Shooting with a truncated series for a Coulomb-plus-cubic potential in two dimensions

(a) A particle in two dimensions has H = −∇² + V with V = r³/4 − 10/r (ħ²/2m = 1). E₀ is its lowest energy with angular momentum ℓ = 2. Enclose E₀ with a few terms of a Taylor series.
(b) As in (a), with V = r³/2 − 10/r.
(c) As in (a), with V = 2r³ − 10/r.

(a) Writing ψ = r²e^(2iθ)f(r) makes f a radial function in 6 dimensions, with ∇²f = f″ + 5f′/r and weight r⁵.

Solve (H − E)Pφ = 0 by a series P = Σcₙrⁿ with c₀ = 1, and cut it off, leaving (H − E)Pφ = Rφ. If P > 0 and R ≥ 0, Barta's inequality gives E₀ ≥ E. If R ≤ 0 up to a first zero of P, then Pφ cut off there is a trial state, and E₀ ≤ E.

With E = −17/5 and φ = e^(−3r), n(n + 4)cₙ = (6n − 1)cₙ₋₁ − (28/5)cₙ₋₂ + (1/4)cₙ₋₅. So c₁ = 5/5 = 1 and c₂ = (11 − 28/5)/12 = 9/20. Stopping there,
  P = 9r²/20 + r + 1 > 0
  R = 9r⁵/80 + r⁴/4 + r³/4 − 63r²/25 + 41r/20 = r(r − 4/3)²(9r²/80 + 11r/20 + 31/60) + r(r − 53/50)² + 133r/16875 ≥ 0
so E₀ ≥ −17/5 = −3.4.

With E = −14/5 and φ = e^(−2r), n(n + 4)cₙ = (4n − 4)cₙ₋₁ − (6/5)cₙ₋₂ + (1/4)cₙ₋₅. So c₁ = 0/5 = 0, c₂ = (−6/5)/12 = −1/10 and c₃ = (−4/5)/21 = −4/105. Stopping there,
  P(3) = 1 − 9/10 − 36/35 < 0
  −R = r⁶/105 + r⁵/40 − 207r³/700 + 59r²/175 = r²(r − 3/2)²(r²/105 + 3r/56 + 39/280) + 9r³/5600 + 19r²/800 ≥ 0 up to r = 3
so E₀ ≤ −14/5 = −2.8.

So −3.40 ≤ E₀ ≤ −2.80, a gap of 10% of the kinetic energy (5.72). Numerically (uncertified) E₀ ≈ −3.164. On the same scale the lower bound misses it by 4.1%, and the upper by 6.4%.

(b) With E = −7/2 and φ = e^(−3r), n(n + 4)cₙ = (6n − 1)cₙ₋₁ − (11/2)cₙ₋₂ + (1/2)cₙ₋₅. So c₁ = 5/5 = 1 and c₂ = (11 − 11/2)/12 = 11/24. Stopping there,
  P = 11r²/24 + r + 1 > 0
  R = 11r⁵/48 + r⁴/2 + r³/2 − 121r²/48 + 55r/24 = r(r − 1)²(11r²/48 + 23r/24 + 35/16) + 43r²/48 + 5r/48 ≥ 0
so E₀ ≥ −7/2 = −3.5.

With E = −1 and φ = e^(−2r), n(n + 4)cₙ = (4n − 4)cₙ₋₁ − 3cₙ₋₂ + (1/2)cₙ₋₅. So c₁ = 0/5 = 0 and c₂ = (−3)/12 = −1/4. Stopping there,
  P(3) = 1 − 9/4 < 0
  −R = r⁵/8 − r³/2 − 3r²/4 + 2r = r²(r − 2)²(r/8 + 1/2) + r(r − 11/8)² + 7r/64 ≥ 0 up to r = 3
so E₀ ≤ −1.

With E = −9/4 and φ = e^(−3r), n(n + 4)cₙ = (6n − 1)cₙ₋₁ − (27/4)cₙ₋₂ + (1/2)cₙ₋₅. So c₁ = 5/5 = 1, c₂ = (11 − 27/4)/12 = 17/48, c₃ = (289/48 − 27/4)/21 = −5/144 and c₄ = (−115/144 − 153/64)/32 = −1837/18432. Stopping there,
  P(4) = 1 + 4 + 17/3 − 20/9 − 1837/72 < 0
  −R = 1837r⁷/36864 + 5r⁶/288 − 17r⁵/96 − 9607r⁴/8192 + 39737r³/18432 = r³(r − 2)²(1837r²/36864 + 1997r/9216 + 3943/9216) + (1/16)r³(r − 8/3)² + 385r⁴/73728 + r³/18432 ≥ 0 up to r = 4
so E₀ ≤ −9/4 = −2.25.

So −3.50 ≤ E₀ ≤ −2.25, a gap of 19% of the kinetic energy (6.60). Numerically (uncertified) E₀ ≈ −2.604. On the same scale the lower bound misses it by 14%, and the upper bounds −1.00 and −2.25 by 24% and 5.4%.

(c) With E = −2 and φ = e^(−4r), n(n + 4)cₙ = (8n + 2)cₙ₋₁ − 14cₙ₋₂ + 2cₙ₋₅. So c₁ = 10/5 = 2 and c₂ = (36 − 14)/12 = 11/6. Stopping there,
  P = 11r²/6 + 2r + 1 > 0
  R = 11r⁵/3 + 4r⁴ + 2r³ − 77r²/3 + 59r/3 = r(r − 1)²(11r²/3 + 34r/3 + 19) + 2r³ + r² + 2r/3 ≥ 0
so E₀ ≥ −2.

With E = 0 and φ = e^(−4r), n(n + 4)cₙ = (8n + 2)cₙ₋₁ − 16cₙ₋₂ + 2cₙ₋₅. So c₁ = 10/5 = 2, c₂ = (36 − 16)/12 = 5/3, c₃ = (130/3 − 32)/21 = 34/63, c₄ = (1156/63 − 80/3)/32 = −131/504 and c₅ = (−131/12 − 544/63 + 2)/45 = −4423/11340. Stopping there,
  P(3) = 1 + 6 + 15 + 102/7 − 1179/56 − 13269/140 < 0
  −R = 4423r⁸/5670 + 131r⁷/252 − 68r⁶/63 − 27142r⁵/2835 + 12863r⁴/1134 = r⁴(r − 3/2)²(4423r²/5670 + 10811r/3780 + 9439/2520) + 2r⁴(r − 6/5)² + 253r⁵/9072 + 2291r⁴/64800 ≥ 0 up to r = 3
so E₀ ≤ 0.

So −2.00 ≤ E₀ ≤ 0.00, a gap of 21% of the kinetic energy (9.40). Numerically (uncertified) E₀ ≈ −0.459. On the same scale the lower bound misses it by 16%, and the upper by 4.9%.